# Aronszajn's intermediate Hamiltonians, which keep a few squares of a positive perturbation: one B–H σ bond and one B–N π bond of iminoborane

Iminoborane (BH₂N, SMILES B=N). Bond lengths in Å: B–N 1.24; B–H3 1.14. We keep 4 electrons in 4 localized RHF/6-31G orbitals, and freeze the other 10. Filled in the mean field: 1 = σ(B–H3), 2 = π(B–N). Empty: 3 = π*(B–N), 4 = σ*(B–H3). The exchange integrals (pq|pq) listed below are rounded up, to keep the repulsion positive.

H = Σ h_pq E_pq + ½ Σ (pq|rs) (E_pq E_rs − δ_qr E_ps), where E_pq = a†_p↑ a_q↑ + a†_p↓ a_q↓. It is defined by these rounded integrals, in units of 5 millihartree, with h_pq = h_qp and (pq|rs) = (qp|rs) = (rs|pq). Any others are zero.
h11 = −366, h22 = −304, h33 = −248, h44 = −181, h14 = −11, h23 = −7
(11|11) = 127, (11|22) = 57, (11|33) = 78, (11|44) = 125, (22|22) = 107, (22|33) = 89, (22|44) = 59, (33|33) = 93, (33|44) = 79, (44|44) = 132
(12|12) = 2, (13|13) = 8, (14|14) = 30, (23|23) = 24, (24|24) = 2, (34|34) = 6
(11|14) = −8, (11|23) = 15, (22|14) = 10, (22|23) = −21, (33|14) = 14, (33|23) = −1, (44|14) = −13, (44|23) = 15
(12|13) = 3, (12|24) = 1, (12|34) = 3, (13|24) = 3, (13|34) = 6, (14|23) = 3, (24|34) = 2

Proved bounds are rounded outwards, and the gaps between them come from the printed numbers. Means, estimates and other approximate numbers below are rounded one at a time, so a list of them can miss its exact total in the last digit, and one that shows as zero may just be small.

Let E be the lowest energy of 4 electrons in a singlet. The plan is to write H = B + V, where B's spectrum is known and V is positive, and then to keep just enough of V. We use the whole space to decide what to keep. But the proof needs V's action on only a few states, so it also works when there are infinitely many, provided that B has only finitely many levels, and no continuum, below E. Write n1 = E_11, T12 = E_12 + E_21 and so on.

## A trial state

H is small enough to diagonalize numerically, so we use the ground state and its energy to choose a short trial state, allowing up to nine configurations and 30 determinants in all. For an upper bound, mix these configurations, where |2↑↓0⟩ means a†_1↑ a†_1↓ a†_2↑ a†_3↓ acting on the vacuum, and so on:
φ1 = |2200⟩
φ2 = |2020⟩
φ3 = |0202⟩
φ4 = |2↑↓0⟩ − |2↓↑0⟩
φ5 = |↑↓↑↓⟩ − |↑↓↓↑⟩ − |↓↑↑↓⟩ + |↓↑↓↑⟩
φ6 = |0220⟩
φ7 = |0022⟩
The determinant |2200⟩ has the energy −2·366 − 2·304 + 127 + 107 + 4·57 − 2·2 = −882. By the Slater–Condon rules, the lower triangle of ⟨φi|H + 882|φj⟩ is
φ1: 0
φ2: 24, 170
φ3: 30, 0, 383
φ4: −2, 38, 0, 196
φ5: −12, 6, 6, −18, 984
φ6: 8, 2, 6, −6, 6, 286
φ7: 0, 30, 24, 0, −12, 2, 553
Take ψ = 200 φ1 − 29 φ2 − 16 φ3 + 7 φ4 + 3 φ5 − 5 φ6 + 2 φ7. Then ⟨ψ|H + 882|ψ⟩ = −258784 and ⟨ψ|ψ⟩ = 41260, so E ≤ −882 − 258784/41260 ≤ −888.27.

## Choosing the solvable part

Taking V to be the whole repulsion would leave a lowest energy of about −1343, which is far too low. So put only the repulsion of the density's fluctuation into V. That is ½ Σ (pq|rs) δE_pq δE_rs, with each δE measured from its mean in φ1, and an exact Cholesky factorization shows that it is a sum of squares. What it leaves of H is
−696 − 81.5 n1 − 43.5 n2 + 20.5 n3 + 102 n4 − 10.5 T23
Squaring a_p ± a_q and its adjoint bounds each ±T_pq by n_p + n_q, by 4 − n_p − n_q, and so by 2. Use the first if φ1 has fewer than two electrons in p and q, the second if it has more, and otherwise 2. Putting those squares into V too leaves
B = −717 − 81.5 n1 − 43.5 n2 + 20.5 n3 + 102 n4

From here on, measure energies from −882, so that the upper bound from ψ is −6.27. With the occupations written in a row, the lowest of B's 20 singlet levels are
−85 for 2200, −21 for 2110, 17 for 1210, 43 for 2020, 60.5 for 2101
Each square that we keep will have rank one, so adding it to B can lift only one level past a given energy. So a tight bound needs a square for each level of B below E. If no level lies between E and the energy of ψ, that is two squares.

## Keeping one square

Since V = H − B is positive, the Cauchy–Schwarz inequality gives V ≥ V|ψ⟩⟨ψ|V/⟨ψ|V|ψ⟩. More generally, for several states u,
V ≥ Σ V|u_j⟩ (S⁻¹)_jk ⟨u_k|V, with S_jk = ⟨u_j|V|u_k⟩,
because the difference is (1 − R)† V (1 − R), for R = Σ |u_j⟩ (S⁻¹)_jk ⟨u_k|V. Call B plus the right-hand side H′. It acts on each u just as H does, so it is best to start with a good trial state.
For the normalized ψ, V has a mean of about 73.3, and Vψ has a length of about 81.2, with 91% of its weight on 2200 and 7.2% on 0202, leaving out any smaller parts.

The lowest levels of H′ are now about −21.01, −6.33 and 17.00. In its lowest state, the part of V that has been left out has a mean of about 119.17.

## The second square

Let w be the lowest state of H′, normalized, and V′ the part of V that is left out. Adding a state χ to the u raises the energy of w by ⟨χ|V′|w⟩²/⟨χ|V′|χ⟩, but the lowest level can't rise past the present second one. For each new square, we evaluate that formula for every configuration of up to six determinants that the u don't already span. The leading candidates are those in the top three, either by that formula or by their weight in w. Here are the leading candidates out of 20 configurations, with computed values.

|2200⟩: weight 0.001 in w, raises its energy by 1.23, new lowest level −20.52
|2↑↓0⟩ − |2↓↑0⟩: weight 0.999 in w, raises its energy by 119.17, new lowest level −6.34
|2020⟩: weight 0.000 in w, raises its energy by 5.62, new lowest level −19.16
|0↑↓2⟩ − |0↓↑2⟩: weight 0.000 in w, raises its energy by 6.69, new lowest level −16.21

Take χ1 = |2↑↓0⟩ − |2↓↑0⟩. For the normalized χ1, V has a mean of about 119.0, and Vχ1 has a length of about 126.0, with 89% of its weight on 2110, 5.7% on 0112 and 4.5% on 2020, leaving out any smaller parts.

The lowest levels of H′ are now about −6.34, 17.00 and 38.67. In its lowest state, the part of V that has been left out has a mean of about 0.05.
The lowest level is now within about 12% of the upper bound, which is our rule for stopping.

## Proving the bound

Completing squares in two different orders shows that the number of levels of H′ below L is the number of levels of B below L, less the number of negative eigenvalues of the Weinstein–Aronszajn matrix
W_jk = S_jk + ⟨u_j|V (B − L)⁻¹ V|u_k⟩.
Take L = −6.34, which has two levels of B below it. With the states as written, and not normalized, the lower triangle of W is about
ψ: −411
χ1: 602, −1658
Gaussian elimination in exact arithmetic, on the unrounded matrix, gives pivots of about −411 and −776, of which two are negative. So H′ has no level below L, and E ≥ −882 − 6.34 = −888.34.

## Result

So −888.34 ≤ E ≤ −888.27 is proved for this Hamiltonian. The window is 0.07 wide (about 0.35 millihartree), against the 6.27 by which the upper bound lies below the mean-field determinant. Diagonalizing in floating point gives E ≈ −888.31, which isn't part of the proof.

# The same method for one B–H σ bond and one B–N π bond of iminoborane with its B–H3 bond stretched to 1.60 Å

Iminoborane (BH₂N, SMILES B=N), with its B–H3 bond stretched from 1.14 to 1.60 Å. Bond lengths in Å: B–N 1.24. We keep 4 electrons in 4 localized RHF/6-31G orbitals, and freeze the other 10. Filled in the mean field: 1 = σ(B–H3), 2 = π(B–N). Empty: 3 = π*(B–N), 4 = σ*(B–H3). The exchange integrals (pq|pq) listed below are rounded up, to keep the repulsion positive.

H = Σ h_pq E_pq + ½ Σ (pq|rs) (E_pq E_rs − δ_qr E_ps), where E_pq = a†_p↑ a_q↑ + a†_p↓ a_q↓. It is defined by these rounded integrals, in millihartree, with h_pq = h_qp and (pq|rs) = (qp|rs) = (rs|pq). Any others are zero.
h11 = −1548, h22 = −1477, h33 = −1167, h44 = −1117, h14 = −96, h23 = −12
(11|11) = 522, (11|22) = 258, (11|33) = 346, (11|44) = 532, (22|22) = 538, (22|33) = 446, (22|44) = 267, (33|33) = 464, (33|44) = 355, (44|44) = 578
(12|12) = 8, (13|13) = 33, (14|14) = 152, (23|23) = 118, (24|24) = 7, (34|34) = 28
(11|14) = −22, (11|23) = 64, (22|14) = 62, (22|23) = −103, (33|14) = 87, (33|23) = −5, (44|14) = −45, (44|23) = 67
(12|13) = 14, (12|24) = 6, (12|34) = 13, (13|24) = 13, (13|34) = 28, (14|23) = 22, (24|34) = 13

Let E be the lowest energy of 4 electrons in a singlet.

## A trial state

H is small enough to diagonalize numerically, so we use the ground state and its energy to choose a short trial state, allowing up to nine configurations and 30 determinants in all. For an upper bound, mix these configurations, where |2↑↓0⟩ means a†_1↑ a†_1↓ a†_2↑ a†_3↓ acting on the vacuum, and so on:
φ1 = |2200⟩
φ2 = |0202⟩
φ3 = |2020⟩
φ4 = |↑↓↑↓⟩ − |↑↓↓↑⟩ − |↓↑↑↓⟩ + |↓↑↓↑⟩
φ5 = |2↑↓0⟩ − |2↓↑0⟩
φ6 = |0022⟩
φ7 = |0220⟩
The determinant |2200⟩ has the energy −2·1548 − 2·1477 + 522 + 538 + 4·258 − 2·8 = −3974. By the Slater–Condon rules, the lower triangle of ⟨φi|H + 3974|φj⟩ is
φ1: 0
φ2: 152, 956
φ3: 118, 0, 848
φ4: −70, 8, 8, 3000
φ5: −2, 0, 194, −94, 974
φ6: 0, 118, 152, −70, 0, 1812
φ7: 33, 28, 8, 26, −28, 7, 1236
Take ψ = 200 φ1 − 31 φ2 − 29 φ3 + 5 φ4 + 6 φ5 + 5 φ6 − 4 φ7. Then ⟨ψ|H + 3974|ψ⟩ = −1797464 and ⟨ψ|ψ⟩ = 42015, so E ≤ −3974 − 1797464/42015 ≤ −4016.7.

## Choosing the solvable part

Taking V to be the whole repulsion would leave a lowest energy of about −6092, which is far too low. So put only the repulsion of the density's fluctuation into V. That is ½ Σ (pq|rs) δE_pq δE_rs, with each δE measured from its mean in φ1, and an exact Cholesky factorization shows that it is a sum of squares. What it leaves of H is
−3152 − 345.5 n1 − 220.5 n2 + 95.5 n3 + 98.5 n4 + 0.5 T14 − 49.5 T23
Squaring a_p ± a_q and its adjoint bounds each ±T_pq by n_p + n_q, by 4 − n_p − n_q, and so by 2. Use the first if φ1 has fewer than two electrons in p and q, the second if it has more, and otherwise 2. Putting those squares into V too leaves
B = −3252 − 345.5 n1 − 220.5 n2 + 95.5 n3 + 98.5 n4

From here on, measure energies from −3974, so that the upper bound from ψ is −42.7. With the occupations written in a row, the lowest of B's 20 singlet levels are
−410 for 2200, −94 for 2110, −91 for 2101, 31 for 1210, 34 for 1201, 222 for 2020
Each square that we keep will have rank one, so adding it to B can lift only one level past a given energy. So a tight bound needs a square for each level of B below E. If no level lies between E and the energy of ψ, that is three squares.

## Keeping one square

For the normalized ψ, V has a mean of about 331, and Vψ has a length of about 370, with 94% of its weight on 2200 and 4.5% on 0202, leaving out any smaller parts.

The lowest levels of H′ are now about −94.1, −91.0 and −43.5. In its lowest state, the part of V that has been left out has a mean of about 581.7.

## The second square

Here are the leading candidates out of 20 configurations, with computed values.

|2200⟩: weight 0.002 in w, raises its energy by 0.7, new lowest level −93.8
|2↑↓0⟩ − |2↓↑0⟩: weight 0.998 in w, raises its energy by 581.7, new lowest level −91.0
|2020⟩: weight 0.000 in w, raises its energy by 29.7, new lowest level −91.0
|0202⟩: weight 0.000 in w, raises its energy by 0.0, new lowest level −94.1
|0↑↓2⟩ − |0↓↑2⟩: weight 0.000 in w, raises its energy by 35.6, new lowest level −91.0

Take χ1 = |2↑↓0⟩ − |2↓↑0⟩. For the normalized χ1, V has a mean of about 581, and Vχ1 has a length of about 619, with 88% of its weight on 2110, 6.0% on 0112 and 4.9% on 2020, leaving out any smaller parts.

The lowest levels of H′ are now about −91.0, −43.5 and 31.0. In its lowest state, the part of V that has been left out has a mean of about 591.0.

## The third square

|2200⟩: weight 0.000 in w, raises its energy by 0.0, new lowest level −91.0
|2↑0↓⟩ − |2↓0↑⟩: weight 1.000 in w, raises its energy by 591.0, new lowest level −43.5
|2020⟩: weight 0.000 in w, raises its energy by 0.0, new lowest level −91.0
|20↑↓⟩ − |20↓↑⟩: weight 0.000 in w, raises its energy by 39.2, new lowest level −80.7
|↑↓02⟩ − |↓↑02⟩: weight 0.000 in w, raises its energy by 19.8, new lowest level −83.3

Take χ2 = |2↑0↓⟩ − |2↓0↑⟩. For the normalized χ2, V has a mean of about 591, and Vχ2 has a length of about 630, with 88% of its weight on 2101, 8.3% on 2011 and 3.2% on 1102, leaving out any smaller parts.

The lowest levels of H′ are now about −43.5, 30.9 and 34.0. In its lowest state, the part of V that has been left out has a mean of about 3.3.
The lowest level is now within about 12% of the upper bound, which is our rule for stopping.

## Proving the bound

Take L = −43.6, which has three levels of B below it. With the states as written, and not normalized, the lower triangle of W is about
ψ: −3567
χ1: 1050, −11999
χ2: 0, 0, −13233
Gaussian elimination in exact arithmetic, on the unrounded matrix, gives pivots of about −3567, −11690 and −13233, of which three are negative. So H′ has no level below L, and E ≥ −3974 − 43.6 = −4017.6.

## Result

So −4017.6 ≤ E ≤ −4016.7 is proved for this Hamiltonian. The window is 0.9 millihartree wide, against the 42.7 by which the upper bound lies below the mean-field determinant. Diagonalizing in floating point gives E ≈ −4017.0, which isn't part of the proof.

# The same method for one B–H σ bond and one B–N π bond of iminoborane with its B–H3 bond stretched to 2.90 Å

Iminoborane (BH₂N, SMILES B=N), with its B–H3 bond stretched from 1.14 to 2.90 Å. Bond lengths in Å: B–N 1.24. We keep 4 electrons in 4 localized RHF/6-31G orbitals, and freeze the other 10. Filled in the mean field: 1 = σ(B–H3), 2 = π(B–N). Empty: 3 = π*(B–N), 4 = σ*(B–H3). The exchange integrals (pq|pq) listed below are rounded up, to keep the repulsion positive.

H = Σ h_pq E_pq + ½ Σ (pq|rs) (E_pq E_rs − δ_qr E_ps), where E_pq = a†_p↑ a_q↑ + a†_p↓ a_q↓. It is defined by these rounded integrals, in units of 5 millihartree, with h_pq = h_qp and (pq|rs) = (qp|rs) = (rs|pq). Any others are zero.
h11 = −233, h22 = −282, h33 = −211, h44 = −223, h14 = −29, h23 = 4
(11|11) = 77, (11|22) = 43, (11|33) = 56, (11|44) = 81, (22|22) = 108, (22|33) = 90, (22|44) = 46, (33|33) = 93, (33|44) = 60, (44|44) = 88
(12|12) = 2, (13|13) = 6, (14|14) = 36, (23|23) = 24, (24|24) = 2, (34|34) = 6
(11|14) = −4, (11|23) = 10, (22|14) = 17, (22|23) = −20, (33|14) = 24, (33|23) = −1, (44|14) = −6, (44|23) = 10
(12|13) = 2, (12|24) = 1, (12|34) = 2, (13|24) = 2, (13|34) = 5, (14|23) = 6, (24|34) = 2

Let E be the lowest energy of 4 electrons in a singlet.

## A trial state

H is small enough to diagonalize numerically, so we use the ground state and its energy to choose a short trial state, allowing up to nine configurations and 30 determinants in all. For an upper bound, mix these configurations, where |2↑↓0⟩ means a†_1↑ a†_1↓ a†_2↑ a†_3↓ acting on the vacuum, and so on:
φ1 = |2200⟩
φ2 = |0202⟩
φ3 = |2020⟩
φ4 = |0022⟩
φ5 = |↑↓↑↓⟩ − |↑↓↓↑⟩ − |↓↑↑↓⟩ + |↓↑↓↑⟩
φ6 = |0220⟩
φ7 = |2↑↓0⟩ − |2↓↑0⟩
φ8 = |↑20↓⟩ − |↓20↑⟩
φ9 = |↑02↓⟩ − |↓02↑⟩
The determinant |2200⟩ has the energy −2·233 − 2·282 + 77 + 108 + 4·43 − 2·2 = −677. By the Slater–Condon rules, the lower triangle of ⟨φi|H + 677|φj⟩ is
φ1: 0
φ2: 36, 43
φ3: 24, 0, 171
φ4: 0, 24, 36, 218
φ5: −16, −4, −4, −16, 312
φ6: 6, 6, 2, 2, 4, 204
φ7: 4, 0, 42, 0, −22, −4, 198
φ8: 0, −4, 0, 0, −4, 10, 20, 112
φ9: 0, 0, 20, 16, −42, 2, 20, 48, 458
Take ψ = 100 φ1 − 56 φ2 − 14 φ3 + 8 φ4 + 4 φ5 − φ6 + φ7 − 2 φ8 + φ9. Then ⟨ψ|H + 677|ψ⟩ = −325684 and ⟨ψ|ψ⟩ = 13473, so E ≤ −677 − 325684/13473 ≤ −701.17.

## Choosing the solvable part

Taking V to be the whole repulsion would leave a lowest energy of about −1079, which is far too low. So put only the repulsion of the density's fluctuation into V. That is ½ Σ (pq|rs) δE_pq δE_rs, with each δE measured from its mean in φ1, and an exact Cholesky factorization shows that it is a sum of squares. What it leaves of H is
−542 − 53.5 n1 − 48 n2 + 16.5 n3 − 35 n4 − T14 − 7.5 T23
Squaring a_p ± a_q and its adjoint bounds each ±T_pq by n_p + n_q, by 4 − n_p − n_q, and so by 2. Use the first if φ1 has fewer than two electrons in p and q, the second if it has more, and otherwise 2. Putting those squares into V too leaves
B = −559 − 53.5 n1 − 48 n2 + 16.5 n3 − 35 n4

From here on, measure energies from −677, so that the upper bound from ψ is −24.17. With the occupations written in a row, the lowest of B's 20 singlet levels are
−85 for 2200, −72 for 2101, −66.5 for 1201, −59 for 2002, −53.5 for 1102, −48 for 0202, −20.5 for 2110, −15 for 1210, −7.5 for 2011
Each square that we keep will have rank one, so adding it to B can lift only one level past a given energy. So a tight bound needs a square for each level of B below E. If no level lies between E and the energy of ψ, that is six squares.

## Keeping one square

For the normalized ψ, V has a mean of about 49.1, and Vψ has a length of about 54.8, with 91% of its weight on 2200, 4.3% on 0202, 2.3% on 2020 and 1.6% on 0022, leaving out any smaller parts.

The lowest levels of H′ are now about −72.00, −66.52 and −59.01. In its lowest state, the part of V that has been left out has a mean of about 113.00.

## The second square

Here are the leading candidates out of 20 configurations, with computed values.

|2200⟩: weight 0.000 in w, raises its energy by 0.00, new lowest level −72.00
|2↑↓0⟩ − |2↓↑0⟩: weight 0.000 in w, raises its energy by 0.00, new lowest level −72.00
|2↑0↓⟩ − |2↓0↑⟩: weight 1.000 in w, raises its energy by 113.00, new lowest level −66.52
|20↑↓⟩ − |20↓↑⟩: weight 0.000 in w, raises its energy by 7.25, new lowest level −69.99
|↑↓02⟩ − |↓↑02⟩: weight 0.000 in w, raises its energy by 4.86, new lowest level −71.37

Take χ1 = |2↑0↓⟩ − |2↓0↑⟩. For the normalized χ1, V has a mean of about 113.0, and Vχ1 has a length of about 120.7, with 88% of its weight on 2101, 7.9% on 2011 and 4.0% on 1102, leaving out any smaller parts.

The lowest levels of H′ are now about −66.52, −59.01 and −54.48. In its lowest state, the part of V that has been left out has a mean of about 122.40.

## The third square

|2200⟩: weight 0.002 in w, raises its energy by 0.33, new lowest level −66.48
|2↑↓0⟩ − |2↓↑0⟩: weight 0.000 in w, raises its energy by 0.85, new lowest level −66.30
|↑20↓⟩ − |↓20↑⟩: weight 0.998 in w, raises its energy by 122.30, new lowest level −59.01
|↑02↓⟩ − |↓02↑⟩: weight 0.000 in w, raises its energy by 3.46, new lowest level −65.12
|0202⟩: weight 0.000 in w, raises its energy by 0.00, new lowest level −66.52

Take χ2 = |↑20↓⟩ − |↓20↑⟩. For the normalized χ2, V has a mean of about 122.5, and Vχ2 has a length of about 125.9, with 95% of its weight on 1201 and 3.6% on 1021, leaving out any smaller parts.

The lowest levels of H′ are now about −59.01, −54.48 and −51.96. In its lowest state, the part of V that has been left out has a mean of about 240.69.

## The fourth square

|2200⟩: weight 0.001 in w, raises its energy by 0.00, new lowest level −59.01
|2020⟩: weight 0.000 in w, raises its energy by 0.25, new lowest level −58.91
|2002⟩: weight 0.999 in w, raises its energy by 240.63, new lowest level −54.48
|↑02↓⟩ − |↓02↑⟩: weight 0.000 in w, raises its energy by 0.29, new lowest level −58.89
|0202⟩: weight 0.000 in w, raises its energy by 0.00, new lowest level −59.01

Take χ3 = |2002⟩. For the normalized χ3, V has a mean of about 241.0, and Vχ3 has a length of about 241.3, with 99.7% of its weight on 2002, leaving out any smaller parts.

The lowest levels of H′ are now about −54.48, −51.97 and −24.54. In its lowest state, the part of V that has been left out has a mean of about 105.49.

## The fifth square

|20↑↓⟩ − |20↓↑⟩: weight 0.001 in w, raises its energy by 0.15, new lowest level −54.44
|↑2↓0⟩ − |↓2↑0⟩: weight 0.000 in w, raises its energy by 0.06, new lowest level −54.46
|↑↓20⟩ − |↓↑20⟩: weight 0.000 in w, raises its energy by 0.52, new lowest level −54.22
|↑↓02⟩ − |↓↑02⟩: weight 0.935 in w, raises its energy by 105.37, new lowest level −51.97
|↑0↓2⟩ − |↓0↑2⟩: weight 0.000 in w, raises its energy by 6.90, new lowest level −52.60

Take χ4 = |↑↓02⟩ − |↓↑02⟩. For the normalized χ4, V has a mean of about 118.5, and Vχ4 has a length of about 125.9, with 89% of its weight on 1102, 7.3% on 1012 and 3.6% on 2101, leaving out any smaller parts.

The lowest levels of H′ are now about −51.97, −24.54 and −20.99. In its lowest state, the part of V that has been left out has a mean of about 115.61.

## The sixth square

|2200⟩: weight 0.233 in w, raises its energy by 107.77, new lowest level −24.57
|2020⟩: weight 0.001 in w, raises its energy by 0.33, new lowest level −51.84
|0202⟩: weight 0.765 in w, raises its energy by 115.24, new lowest level −24.55
|0022⟩: weight 0.000 in w, raises its energy by 4.29, new lowest level −50.08

Take χ5 = |0202⟩. For the normalized χ5, V has a mean of about 91.0, and Vχ5 has a length of about 101.6, with 80% of its weight on 0202, 13% on 2200 and 5.6% on 0022, leaving out any smaller parts.

The lowest levels of H′ are now about −24.55, −20.99 and −19.97. In its lowest state, the part of V that has been left out has a mean of about 2.47.
The lowest level is now within about 12% of the upper bound, which is our rule for stopping.

## Proving the bound

Take L = −24.55, which has six levels of B below it. With the states as written, and not normalized, the lower triangle of W is about
ψ: −255
χ1: 0, −214
χ2: 83.1, 0, −402
χ3: −429, 0, 25.6, −1441
χ4: 0, −277, 0, 0, −689
χ5: −134, 0, 26.8, −21.3, 0, −273
Gaussian elimination in exact arithmetic, on the unrounded matrix, gives pivots of about −255, −214, −375, −685, −330 and −137, of which six are negative. So H′ has no level below L, and E ≥ −677 − 24.55 = −701.55.

## Result

So −701.55 ≤ E ≤ −701.17 is proved for this Hamiltonian. The window is 0.38 wide (about 1.9 millihartree), against the 24.17 by which the upper bound lies below the mean-field determinant. Diagonalizing in floating point gives E ≈ −701.24, which isn't part of the proof.

# The same method for 6 electrons in 5 orbitals of malononitrile with its C3–C4 bond stretched to 1.70 Å

Malononitrile (C₃H₂N₂, SMILES N#CCC#N, with its heavy atoms numbered from the left), with its C3–C4 bond stretched from 1.45 to 1.70 Å. Bond lengths in Å: C4–N5 1.14. We keep 6 electrons in 5 localized RHF/6-31G* orbitals, and freeze the other 28. Filled in the mean field: 1 = σ(C3–C4), 2 = sp(N5), 3 = π(C4–N5). Empty: 4 = π*(C4–N5), 5 = σ*(C3–C4). The exchange integrals (pq|pq) listed below are rounded up, to keep the repulsion positive.

H = Σ h_pq E_pq + ½ Σ (pq|rs) (E_pq E_rs − δ_qr E_ps), where E_pq = a†_p↑ a_q↑ + a†_p↓ a_q↓. It is defined by these rounded integrals, in units of 10 millihartree, with h_pq = h_qp and (pq|rs) = (qp|rs) = (rs|pq). Any others are zero.
h11 = −258, h22 = −280, h33 = −266, h44 = −234, h55 = −179, h12 = 4, h15 = 29, h25 = 5, h34 = 13
(11|11) = 64, (11|22) = 24, (11|33) = 36, (11|44) = 40, (11|55) = 60, (22|22) = 76, (22|33) = 48, (22|44) = 50, (22|55) = 23, (33|33) = 54, (33|44) = 53, (33|55) = 34, (44|44) = 56, (44|55) = 38, (55|55) = 62
(12|12) = 1, (13|13) = 2, (14|14) = 4, (15|15) = 16, (23|23) = 4, (24|24) = 6, (25|25) = 1, (34|34) = 16, (35|35) = 2, (45|45) = 3
(11|12) = 1, (11|15) = −4, (11|25) = 2, (11|34) = 11, (22|12) = −1, (22|15) = −5, (22|25) = −4, (22|34) = −17, (33|12) = −1, (33|15) = −9, (33|25) = −1, (33|34) = −4, (44|12) = −1, (44|15) = −10, (44|25) = −1, (44|34) = −2, (55|12) = 1, (55|15) = 2, (55|25) = 2, (55|34) = 10
(12|15) = 1, (13|14) = 2, (13|35) = −1, (13|45) = −2, (14|24) = −1, (14|35) = −2, (14|45) = −3, (15|25) = 1, (15|34) = −4, (23|24) = −4, (25|34) = 2, (35|45) = 2

Let E be the lowest energy of 6 electrons in a singlet.

## A trial state

H is small enough to diagonalize numerically, so we use the ground state and its energy to choose a short trial state, allowing up to nine configurations and 30 determinants in all. For an upper bound, mix these configurations, where |↑220↓⟩ means a†_1↑ a†_2↑ a†_2↓ a†_3↑ a†_3↓ a†_5↓ acting on the vacuum, and so on:
φ1 = |22200⟩
φ2 = |22020⟩
φ3 = |02202⟩
φ4 = |↑2↓↑↓⟩ − |↑2↓↓↑⟩ − |↓2↑↑↓⟩ + |↓2↑↓↑⟩
φ5 = |20220⟩
φ6 = |↑220↓⟩ − |↓220↑⟩
φ7 = |02022⟩
φ8 = |2↑20↓⟩ − |2↓20↑⟩
φ9 = |22↑↓0⟩ − |22↓↑0⟩
The determinant |22200⟩ has the energy −2·258 − 2·280 − 2·266 + 64 + 76 + 54 + 4·24 + 4·36 + 4·48 − 2·1 − 2·2 − 2·4 = −996. By the Slater–Condon rules, the lower triangle of ⟨φi|H + 996|φj⟩ is
φ1: 0
φ2: 16, 82
φ3: 16, 0, 144
φ4: 12, 0, 0, 400
φ5: 6, 4, 0, 0, 126
φ6: −4, 0, 8, 4, 0, 170
φ7: 0, 16, 16, 12, 0, 0, 228
φ8: 4, 0, −2, 0, 0, −2, 0, 160
φ9: −2, 2, 0, 10, 8, −12, 0, 8, 110
Take ψ = 100 φ1 − 19 φ2 − 11 φ3 − 3 φ4 − 4 φ5 + 3 φ6 + 2 φ7 − 3 φ8 + 3 φ9. Then ⟨ψ|H + 996|ψ⟩ = −59598 and ⟨ψ|ψ⟩ = 10592, so E ≤ −996 − 59598/10592 ≤ −1001.62.

## Choosing the solvable part

Taking V to be the whole repulsion would leave a lowest energy of about −1637, which is far too low. So put only the repulsion of the density's fluctuation into V. That is ½ Σ (pq|rs) δE_pq δE_rs, with each δE measured from its mean in φ1, and an exact Cholesky factorization shows that it is a sum of squares. What it leaves of H is
−820 − 53.5 n1 − 28 n2 − 29 n3 + 9.5 n4 + 13 n5 + 2 T12 − 4 T15 − 0.5 T25 − 4 T34
Squaring a_p ± a_q and its adjoint bounds each ±T_pq by n_p + n_q, by 4 − n_p − n_q, and so by 2. Use the first if φ1 has fewer than two electrons in p and q, the second if it has more, and otherwise 2. Putting those squares into V too leaves
B = −845 − 51.5 n1 − 26 n2 − 29 n3 + 9.5 n4 + 13 n5

From here on, measure energies from −996, so that the upper bound from ψ is −5.62. With the occupations written in a row, the lowest of B's 50 singlet levels are
−62 for 22200, −26.5 for 21210, −23.5 for 22110, −23 for 21201, −20 for 22101, −1 for 12210, 2.5 for 12201, 9 for 20220
Each square that we keep will have rank one, so adding it to B can lift only one level past a given energy. So a tight bound needs a square for each level of B below E. If no level lies between E and the energy of ψ, that is five squares.

## Keeping one square

For the normalized ψ, V has a mean of about 51.5, and Vψ has a length of about 55.8, with 96% of its weight on 22200 and 2.0% on 02202, leaving out any smaller parts.

The lowest levels of H′ are now about −26.50, −23.53 and −23.06. In its lowest state, the part of V that has been left out has a mean of about 79.50.

## The second square

Here are the leading candidates out of 50 configurations, with computed values.

|22200⟩: weight 0.000 in w, raises its energy by 0.00, new lowest level −26.50
|22↑↓0⟩ − |22↓↑0⟩: weight 0.000 in w, raises its energy by 0.00, new lowest level −26.50
|2↑2↓0⟩ − |2↓2↑0⟩: weight 1.000 in w, raises its energy by 79.50, new lowest level −23.53
|2↑↓20⟩ − |2↓↑20⟩: weight 0.000 in w, raises its energy by 4.10, new lowest level −25.20
|0↑2↓2⟩ − |0↓2↑2⟩: weight 0.000 in w, raises its energy by 2.74, new lowest level −24.94

Take χ1 = |2↑2↓0⟩ − |2↓2↑0⟩. For the normalized χ1, V has a mean of about 79.5, and Vχ1 has a length of about 83.9, with 90% of its weight on 21210, 4.6% on 21120 and 3.6% on 01212, leaving out any smaller parts.

The lowest levels of H′ are now about −23.53, −23.06 and −20.00. In its lowest state, the part of V that has been left out has a mean of about 78.10.

## The third square

|22200⟩: weight 0.002 in w, raises its energy by 1.83, new lowest level −23.40
|22↑↓0⟩ − |22↓↑0⟩: weight 0.991 in w, raises its energy by 77.40, new lowest level −23.07
|2↑20↓⟩ − |2↓20↑⟩: weight 0.007 in w, raises its energy by 0.19, new lowest level −23.53
|02↑↓2⟩ − |02↓↑2⟩: weight 0.000 in w, raises its energy by 2.70, new lowest level −23.06

Take χ2 = |22↑↓0⟩ − |22↓↑0⟩, which raises the energy of w the most, since we choose by that while the second level is below the upper bound. For the normalized χ2, V has a mean of about 78.5, and Vχ2 has a length of about 81.2, with 93% of its weight on 22110 and 3.9% on 02112, leaving out any smaller parts.

The lowest levels of H′ are now about −23.07, −20.00 and −6.18. In its lowest state, the part of V that has been left out has a mean of about 102.43.

## The fourth square

|22200⟩: weight 0.005 in w, raises its energy by 5.06, new lowest level −21.25
|22020⟩: weight 0.000 in w, raises its energy by 0.01, new lowest level −23.07
|2↑20↓⟩ − |2↓20↑⟩: weight 0.992 in w, raises its energy by 102.42, new lowest level −20.00
2|2↑↑↓↓⟩ − |2↑↓↑↓⟩ − |2↑↓↓↑⟩ − |2↓↑↑↓⟩ − |2↓↑↓↑⟩ + 2|2↓↓↑↑⟩: weight 0.000 in w, raises its energy by 4.95, new lowest level −21.93

Take χ3 = |2↑20↓⟩ − |2↓20↑⟩. For the normalized χ3, V has a mean of about 103.0, and Vχ3 has a length of about 110.6, with 87% of its weight on 21201, 9.1% on 21111 and 2.1% on 21021, leaving out any smaller parts.

The lowest levels of H′ are now about −20.00, −6.26 and −1.07. In its lowest state, the part of V that has been left out has a mean of about 76.00.

## The fifth square

|22200⟩: weight 0.000 in w, raises its energy by 0.00, new lowest level −20.00
|22↑0↓⟩ − |22↓0↑⟩: weight 1.000 in w, raises its energy by 76.00, new lowest level −6.26
|22020⟩: weight 0.000 in w, raises its energy by 0.00, new lowest level −20.00
|220↑↓⟩ − |220↓↑⟩: weight 0.000 in w, raises its energy by 2.73, new lowest level −19.16
|↑2↓02⟩ − |↓2↑02⟩: weight 0.000 in w, raises its energy by 1.18, new lowest level −19.50

Take χ4 = |22↑0↓⟩ − |22↓0↑⟩. For the normalized χ4, V has a mean of about 76.0, and Vχ4 has a length of about 78.8, with 93% of its weight on 22101, 3.6% on 22011 and 1.6% on 12102, leaving out any smaller parts.

The lowest levels of H′ are now about −6.26, −1.09 and 2.27. In its lowest state, the part of V that has been left out has a mean of about 2.15.
The lowest level is now within about 12% of the upper bound, which is our rule for stopping.

## Proving the bound

Take L = −6.26, which has five levels of B below it. With the states as written, and not normalized, the lower triangle of W is about
ψ: −821.966
χ1: 0, −414.690
χ2: 23.0865, 0, −539.094
χ3: 876.640, 0, −65.5644, −938.260
χ4: 0, 4.71806, 0, 0, −659.183
Gaussian elimination in exact arithmetic, on the unrounded matrix, gives pivots of about −822, −415, −538, −0.19 and −659, of which five are negative. So H′ has no level below L, and E ≥ −996 − 6.26 = −1002.26.

## Result

So −1002.26 ≤ E ≤ −1001.62 is proved for this Hamiltonian. The window is 0.64 wide (about 6.4 millihartree), against the 5.62 by which the upper bound lies below the mean-field determinant. Diagonalizing in floating point gives E ≈ −1001.81, which isn't part of the proof.